The first gap of a non-separable three-dimensional optical lattice, without searching the zone

An atom in the infinite continuum has H = −(∂x² + 1.5∂y² + ∂z²) + V, of period 2π in each coordinate, with

V = −1.5 C₁ − 2.5 C₂ − 1.5 C₃ + 0.6 C₄ − 3 C₅ + 0.6 C₆ − C₇
C₁ = cos x
C₂ = cos y
C₃ = cos z
C₄ = cos x cos z
C₅ = cos y cos z
C₆ = cos y cos 2z
C₇ = cos 2x cos y cos z

All quantities are dimensionless, and Eₙ(k) is the nth Bloch level. Bound Δ = min E₂(k) − max E₁(k).

Bounds are rounded outwards (lower ones down, upper ones up). Percentages and bounds on Δ come from the printed numbers.

First compare with separable potentials. For factors in [−1, 1], a product falls short of 1 by at most the sum of their shortfalls, and is at most the mean of their squares. Both bounds are exact at the origin:

−1 + cos x + cos z ≤ C₄ ≤ 1/2 + (1/4) cos 2x + (1/4) cos 2z
−1 + cos y + cos z ≤ C₅ ≤ 1/2 + (1/4) cos 2y + (1/4) cos 2z
−1 + cos y + cos 2z ≤ C₆ ≤ 1/2 + (1/4) cos 2y + (1/4) cos 4z
−2 + cos 2x + cos y + cos z ≤ C₇ ≤ 1/2 + (1/6) cos 4x + (1/6) cos 2y + (1/6) cos 2z
V ≥ V₋ = −3.2 − 0.9 cos x − (1/6) cos 4x − 1.9 cos y − (11/12) cos 2y − 0.9 cos z − (19/60) cos 2z
V ≤ V₊ = 5.6 − 1.5 cos x − 0.85 cos 2x − 6.5 cos y + 0.15 cos 2y − 5.5 cos z + 0.15 cos 2z + 0.15 cos 4z

Their bands are sums of one-dimensional bands, whose edges are periodic or antiperiodic levels. Leaving out the constants:

axis | V₋: band 1 starts above | V₋: band 2 starts above | V₊: band 1 ends below
x | −0.320 | 0.576 | −0.998
y | −1.096 | 1.156 | −4.319
z | −0.383 | 0.636 | −3.819

So E₁ ≤ 5.6 − 0.998 − 4.319 − 3.819 = −3.536 and, exciting along x, E₂ ≥ −3.2 + 0.576 − 1.096 − 0.383 = −4.103. These bounds overlap, so they don't decide whether there is a gap.

Next put walls at x, y, z = ±π. Every Bloch state is allowed by free (Neumann) walls, and every state within hard (Dirichlet) walls obeys any Bloch condition. So at all k, E₂ is at least the second free level N₂, and E₁ at most the first hard level D₁. The box's states separate by parity. Term by term V ≥ −(1.5×1 + 2.5×1 + 1.5×1 + 0.6×1 + 3×1 + 0.6×1 + 1×1) = −10.7, and subdividing the cell proves V ≥ v = −8.31.

The factor cosⁿ(x/2) vanishes on the walls, and has ⟨−∂x²⟩ = n²/(8n − 4) and ⟨cos hx⟩ = n!²/[(n − h)!(n + h)!]. The product with n = 3, 4 and 4 has kinetic energy 9/20 + 6/7 + 4/7, and ⟨C₁⟩ = 3/4, ⟨C₂⟩ = 4/5, ⟨C₃⟩ = 4/5, ⟨C₄⟩ = 3/5, ⟨C₅⟩ = 16/25, ⟨C₆⟩ = 8/25 and ⟨C₇⟩ = 24/125. So D₁ ≤ −4.006.

N₂ is the least of the second all-even free level and the other parities' lowest ones.

In large bases of sines and cosines, Ritz's method and a Schur complement, with V ≥ −8.31 on the omitted functions, give:

walls | first function | its energy | lowest level | second level
free | 1 | 0 | [−4.093, −4.092] | [−2.421, −2.420]
free | sin(z/2) | 1 | [−2.028, −2.027] | –
free | sin(y/2) | 1.625 | [−0.762, −0.761] | –
free | sin(x/2) | 1 | [−2.82844, −2.82843] | –
free | sin(y/2) sin(z/2) | 1.875 | [0.467, 0.468] | –
free | sin(x/2) sin(z/2) | 2.15 | [−0.697, −0.696] | –
free | sin(x/2) sin(y/2) | 2.625 | [0.382, 0.383] | –
free | sin(x/2) sin(y/2) sin(z/2) | 3.025 | [1.968, 1.969] | –
hard | cos(x/2) cos(y/2) cos(z/2) | −2.475 | [−4.07313, −4.07312] | –

So N₂ ≥ −2.82844, from the sin(x/2) level, D₁ ≤ −4.07312, and Δ ≥ 1.24468. Conversely, E₂ ≤ −2.82843 at k = (1/2, 0, 0) and E₁ ≥ −4.07313 at (1/2, 1/2, 1/2), so Δ ≤ 1.24470. Reflected in the walls, a box's states are Bloch states, and here the walls lose nothing within the precision. Smaller bases, with at least one function for each level, fall short of that upper bound on Δ as follows.

kinetic energy up to | free functions | N₂ ≥ | D₁ ≤ | Δ ≥ | relative shortfall | time
1 | 10 | −7.51 | −2.47 | −5.04 | 505% | 37 ms
2.5 | 28 | −6.77 | −2.47 | −4.30 | 445% | 0.1 s
5 | 65 | −4.18 | −3.73 | −0.45 | 136% | 40 ms
10 | 158 | −2.876 | −4.041 | 1.165 | 6.4% | 43 ms
20 | 400 | −2.8287 | −4.0722 | 1.2435 | 0.096% | 0.1 s
40 | 1050 | −2.82844 | −4.07312 | 1.24468 | 0.0016% | 0.2 s

Moving one pair of walls to 0 and 2π gives N₂ ≥ −4.076 and D₁ ≤ −2.825 for x; N₂ ≥ −4.092 and D₁ ≤ −0.725 for y; N₂ ≥ −4.092 and D₁ ≤ −2.007 for z. Each of these fails to separate the bands.